Replacing the long-range repulsion in a C₁₁H₁₁ radical with one square by a short-range lower bound

The molecule is C₁₁H₁₁, with the SMILES [CH2]C=CC1=C(C=CC=C)C=C1. Its 11 carbons, numbered in that order, have one π orbital each, and the 11 bonds are 1–2–…–9, 10–11, 4–11 and 5–10. The Hamiltonian is H = −t Σ hᵢⱼ + U Σ nᵢ↑nᵢ↓ + Σ Vᵢⱼ(nᵢ − 1)(nⱼ − 1), where hᵢⱼ = Σσ (c†ᵢσ cⱼσ + h.c.) hops along a bond. Here t = 2.4 eV and U = 11.26 eV. The geometry is idealized as flat, with bonds of 1.4 Å, regular rings, radial bonds from the rings and 120° angles in the chains; 1–2–3–4, 2–3–4–5, 4–5–6–7, 5–6–7–8 and 6–7–8–9 are trans. The last sum has each pair of atoms once. At r Å apart, Vᵢⱼ is Ohno's form U/√(1 + (Ur/14.4)²) rounded to 0.01 eV, which at the shortest distances gives 7.59 eV at 1.40 Å, 6.11 eV at 1.98 Å and 5.25 eV at 2.425 Å.

E₀ is the lowest energy of this finite Pariser–Parr–Pople model with 11 π electrons. How much of the repulsion can a short-range model keep, while staying below it as an operator?

Bounds are rounded outwards (lower ones down, upper ones up), and the uniform repulsion W is rounded down. Errors come from the printed numbers.

Up to one-body terms the repulsion is ½Σᵢⱼ Vᵢⱼnᵢnⱼ, with Vᵢᵢ = U. Some of its rows are:
atom 1: 11.26, 7.59, 5.25, 3.67, 2.79, 2.44, 1.98, 1.76, 1.51, 2.50, 3.08
atom 2: 7.59, 11.26, 7.59, 5.25, 3.60, 2.93, 2.32, 1.98, 1.68, 3.24, 4.30
atom 3: 5.25, 7.59, 11.26, 7.59, 4.99, 3.98, 2.93, 2.44, 2.00, 3.98, 4.99
atom 4: 3.67, 5.25, 7.59, 11.26, 7.59, 4.99, 3.60, 2.79, 2.27, 6.11, 7.59
atom 5: 2.79, 3.60, 4.99, 7.59, 11.26, 7.59, 5.25, 3.67, 2.87, 7.59, 6.11
atom 6: 2.44, 2.93, 3.98, 4.99, 7.59, 11.26, 7.59, 5.25, 3.67, 4.99, 3.98

Put xᵢ = nᵢ − 1, so that Σxᵢ = 0; all eigenvalues below are on such neutral vectors. If V − W is positive semidefinite on them, dropping ½x·(V − W)x can only lower the energy. This is Onsager's argument, and it leaves the repulsion W and a one-body potential. The simpler model's ground state, tried in the full H, also gives an upper bound. A uniform on-site W can be as large as V's least eigenvalue, 1.732 eV, whose charge pattern is (0.03, −0.14, 0.29, −0.54, 0.54, −0.29, 0.14, −0.03, 0.003, −0.32, 0.32). With W = 1.73 eV, the dropped term's mean in H's numerical ground state is spread over V's eigenvectors as follows.

eigenvalue v | ⟨x²⟩ along it | ½(v − 1.73)⟨x²⟩
1.732 | 0.6347 | 0.001
2.450 | 0.6126 | 0.221
2.716 | 0.5508 | 0.272
3.239 | 0.5079 | 0.383
3.721 | 0.5045 | 0.502
4.690 | 0.3768 | 0.558
6.744 | 0.2287 | 0.573
8.460 | 0.1851 | 0.623
15.005 | 0.0961 | 0.638
20.619 | 0.0423 | 0.400

A small semidefinite program then chooses, for each of three ranges, a W that is positive semidefinite on neutral vectors and makes that mean nearly least, and V − W ⪰ 0 is checked exactly after rounding. The table has each entry where some W isn't 0.

atom or pair | V | W on-site | W up to one bond | W up to two bonds
1 | 11.26 | 5.84 | 5.99 | 8.50
2 | 11.26 | 0.60 | 4.29 | 6.19
3 | 11.26 | 3.44 | 4.05 | 5.63
4 | 11.26 | 0.31 | 3.15 | 5.56
5 | 11.26 | 1.10 | 2.76 | 5.83
6 | 11.26 | 2.25 | 4.64 | 4.87
7 | 11.26 | 2.34 | 3.50 | 5.59
8 | 11.26 | 1.56 | 3.72 | 7.59
9 | 11.26 | 4.93 | 6.92 | 8.33
10 | 11.26 | 1.99 | 4.44 | 7.05
11 | 11.26 | 2.95 | 5.60 | 6.98
1–2 | 7.59 | 0 | 1.82 | 3.94
2–3 | 7.59 | 0 | 0.96 | 2.60
3–4 | 7.59 | 0 | 1.00 | 2.02
4–5 | 7.59 | 0 | 0.40 | 2.66
4–11 | 7.59 | 0 | 1.14 | 2.72
5–6 | 7.59 | 0 | 1.07 | 1.94
5–10 | 7.59 | 0 | 0.38 | 2.97
6–7 | 7.59 | 0 | 1.17 | 1.79
7–8 | 7.59 | 0 | 0.44 | 3.35
8–9 | 7.59 | 0 | 1.95 | 4.45
10–11 | 7.59 | 0 | 1.84 | 3.81
1–3 | 5.25 | 0 | 0 | 1.58
2–4 | 5.25 | 0 | 0 | 0.30
3–5 | 4.99 | 0 | 0 | 0.50
3–11 | 4.99 | 0 | 0 | 0.24
4–6 | 4.99 | 0 | 0 | 0.46
4–10 | 6.11 | 0 | 0 | 1.73
5–7 | 5.25 | 0 | 0 | 0.32
5–11 | 6.11 | 0 | 0 | 1.93
6–8 | 5.25 | 0 | 0 | 0.81
6–10 | 4.99 | 0 | 0 | 0.11
7–9 | 5.25 | 0 | 0 | 1.68

Each interacting model's energy is certified by Barta's inequality in Lieb's cone of spin-reflection-positive states, in about 0.9 s. The best determinant found gives −21.054 eV, which is 1.493 eV above the last row's upper bound. Errors are measured from that bound, as shares of this correlation energy.

W | largest eigenvalue of V − W | dropped term's mean in H's state | Σ⟨nᵢ↑nᵢ↓⟩ in the simpler model | E₀ ≥ | E₀ ≤ | lower bound's error
none (Hartree) | 20.62 | 7.404 | 2.69 | −31.965 | −20.127 | 631%
uniform on-site | 18.89 | 4.171 | 2.36 | −27.598 | −21.348 | 338%
on-site | 18.05 | 2.973 | 2.19 | −26.143 | −21.682 | 241%
up to one bond | 14.12 | 1.423 | 2.05 | −24.160 | −22.306 | 108%
up to two bonds | 7.98 | 0.603 | 1.94 | −23.188 | −22.506 | 43%
all of V | 0.00 | 0.000 | 1.87 | −22.548 | −22.547 | –

Cutting V off in the fluctuations x, while keeping the one-body potential, isn't safe. Taking U alone or U and the bonds' Vᵢⱼ as W leaves least eigenvalues of −9.53 and −9.97 eV in V − W, and gives energies of about −13.098 and −30.459 eV, the first of which is above E₀.